The equation of state of the t–J–V model on the trimerized chain

Spin-½ electrons move on an infinite one-dimensional lattice with sites A, B and C in each cell, and the operators c are projected so that no site is doubly occupied. Each cell's bonds, with the far end's cell offset in brackets, are of two types:
  α (in trimers): A–B, B–C, with t = 1, V = 0.5, J = 0.4
  β (between trimers): C–A(1), with t = 0.3, V = 0.15, J = 0.04
Each site has two bonds.

  H = Σ_bonds [−t T_ij + V n_i n_j + J(S_i·S_j − (1/4) n_i n_j)],

with T_ij = Σ_σ (c†_iσ c_jσ + h.c.), n_i = n_i↑ + n_i↓ and S_i the spin at i. Let e(n) be the ground-state energy per site at n electrons per site. What do bounds on it prove about the chemical potential, the charge gap at n = 1/3 and phase separation?

Bounds are rounded outwards (lower ones down, upper ones up), the lines' intercepts down and trial values Φ up. Percentages come from the printed numbers.

Lower bounds come from Anderson's argument. In a symmetry-averaged state equivalent terms have equal means, so one cell of H − μ Σ n_i has the same mean as any cluster operator h with the same total coefficient for each type of term. That mean is at least the lowest level of h over all particle numbers. The equivalent sites are A ~ C. The coefficients are optimized on the sites A0 B0 C0 A1 B1, and then on B0 C0 A1 B1 C1 A2 B2 C2 A3 B3, there with T_ij and S_i·S_j allowed on further pairs, in 6 s a point. Sites are named by position, so B1 is site B of cell 1. Upper bounds are from matrix-product states of bond dimension up to 56. The gap between the two is given relative to the energy that the upper bound gains over uncorrelated sites, filled at random.

At n = 1/3, with sites numbered from 1 as listed, the coefficients on five sites, at μ = −1.042, round to
  h = −0.483 T_12 − 1.002 T_23 − 0.515 T_45 − 0.3 T_34 + 0.258 S_1·S_2 + 0.255 S_2·S_3 + 0.287 S_4·S_5 + 0.04 S_3·S_4 + 0.279 n_1 n_2 + 0.282 n_2 n_3 + 0.239 n_4 n_5 + 0.14 n_3 n_4 + 0.317 n_1 + 1.045 n_3 + 0.722 n_4 + 0.689 n_2 + 0.353 n_5.
With 0, 1, 2, … electrons the lowest levels are about 0.00, −0.396, −0.397, 0.13, 1.28, 3.59. The proved minimum gives e ≥ [−0.3967 − 1.042]/3 ≥ −0.4796.

The table's other lower bounds, including all those on 10 sites, come from separate certificates that are not shown. Unless stated otherwise, what follows uses the better lower bound in each row. Each certificate holds at every density, as a line of slope μ below e(n).
n | lower bound, 5 sites | lower bound, 10 sites | upper bound | uncorrelated sites | gap | the better bound's line
1/9 | −0.1747 | −0.1739 | −0.1723 | 0.0039 | 0.91% | −0.0066 − 1.506n
1/6 | −0.2621 | −0.2565 | −0.2543 | 0.0087 | 0.84% | −0.0124 − 1.465n
1/3 | −0.4796 | −0.4756 | −0.4752 | 0.0348 | 0.078% | −0.1966 − 0.837n
1/2 | −0.5043 | −0.4922 | −0.4861 | 0.0783 | 1.1% | −0.5602 + 0.136n
2/3 | −0.4373 | −0.4345 | −0.4343 | 0.1393 | 0.035% | −1.2752 + 1.261n
7/9 | −0.2545 | −0.2453 | −0.2429 | 0.1895 | 0.56% | −1.6197 + 1.767n
5/6 | −0.1531 | −0.1449 | −0.1426 | 0.2176 | 0.64% | −1.6891 + 1.853n
Exactly, e(0) = 0.

Since e is convex, its slopes on either side of n lie between those of any chords to a lower and a higher density. The best chords give:
  n = 1/9: μ ≥ (−0.1739 − 0)/(1/9) ≥ −1.57 and μ ≤ (−0.2543 + 0.1739)/(1/18) ≤ −1.44
  n = 1/6: μ ≥ (−0.2565 + 0.1723)/(1/18) ≥ −1.52 and μ ≤ (−0.4752 + 0.2565)/(1/6) ≤ −1.31
  n = 1/3: μ ≥ (−0.4756 + 0.2543)/(1/6) ≥ −1.33 and μ ≤ (−0.4861 + 0.4756)/(1/6) ≤ −0.06
  n = 1/2: μ ≥ (−0.4922 + 0.4752)/(1/6) ≥ −0.11 and μ ≤ (−0.4343 + 0.4922)/(1/6) ≤ 0.35
  n = 2/3: μ ≥ (−0.4345 + 0.4861)/(1/6) ≥ 0.30 and μ ≤ (−0.2429 + 0.4345)/(1/9) ≤ 1.73
  n = 7/9: μ ≥ (−0.2453 + 0.4343)/(1/9) ≥ 1.70 and μ ≤ (−0.1426 + 0.2453)/(1/18) ≤ 1.85
  n = 5/6: μ ≥ (−0.1449 + 0.2429)/(1/18) ≥ 1.76
The charge gap at n = 1/3, the jump of the slope, is at most −0.06 + 1.33 = 1.27. Chords cannot show that it is positive.

If two densities coexist, e is linear between them. That rules out these pairs, and any that enclose them:
  0 and 1/6: mixed with weights 1/3 and 2/3, they have energy at least −0.1710, but e(1/9) ≤ −0.1723;
  1/9 and 1/3: mixed with weights 3/4 and 1/4, they have energy at least −0.2494, but e(1/6) ≤ −0.2543;
  1/6 and 1/2: mixed with weights 1/2 and 1/2, they have energy at least −0.3744, but e(1/3) ≤ −0.4752;
  1/3 and 2/3: mixed with weights 1/2 and 1/2, they have energy at least −0.4551, but e(1/2) ≤ −0.4861;
  1/2 and 7/9: mixed with weights 2/5 and 3/5, they have energy at least −0.3441, but e(2/3) ≤ −0.4343;
  2/3 and 5/6: mixed with weights 1/3 and 2/3, they have energy at least −0.2415, but e(7/9) ≤ −0.2429.

At a given μ the density minimizes e − μn. A line a + sn and a trial value Φ of e − μn then require a + (s − μ)n ≤ Φ.
  At μ = −0.8 the state with n = 1/3 reaches −0.2085, so n ≥ (−0.2085 + 0.1966)/(−0.837 + 0.8) ≥ 0.32 and n ≤ (−0.2085 + 0.5602)/(0.136 + 0.8) ≤ 0.38.
  At μ = −0.2 the state with n = 1/3 reaches −0.4085, so n ≥ (−0.4085 + 0.1966)/(−0.837 + 0.2) ≥ 0.33 and n ≤ (−0.4085 + 0.5602)/(0.136 + 0.2) ≤ 0.46.
  At μ = 0.5 the state with n = 2/3 reaches −0.7676, so n ≥ (−0.7676 + 0.5602)/(0.136 − 0.5) ≥ 0.56 and n ≤ (−0.7676 + 1.2752)/(1.261 − 0.5) ≤ 0.67.
  At μ = 1.2 the state with n = 2/3 reaches −1.2343, so n ≥ (−1.2343 + 0.5602)/(0.136 − 1.2) ≥ 0.63 and n ≤ (−1.2343 + 1.2752)/(1.261 − 1.2) ≤ 0.68.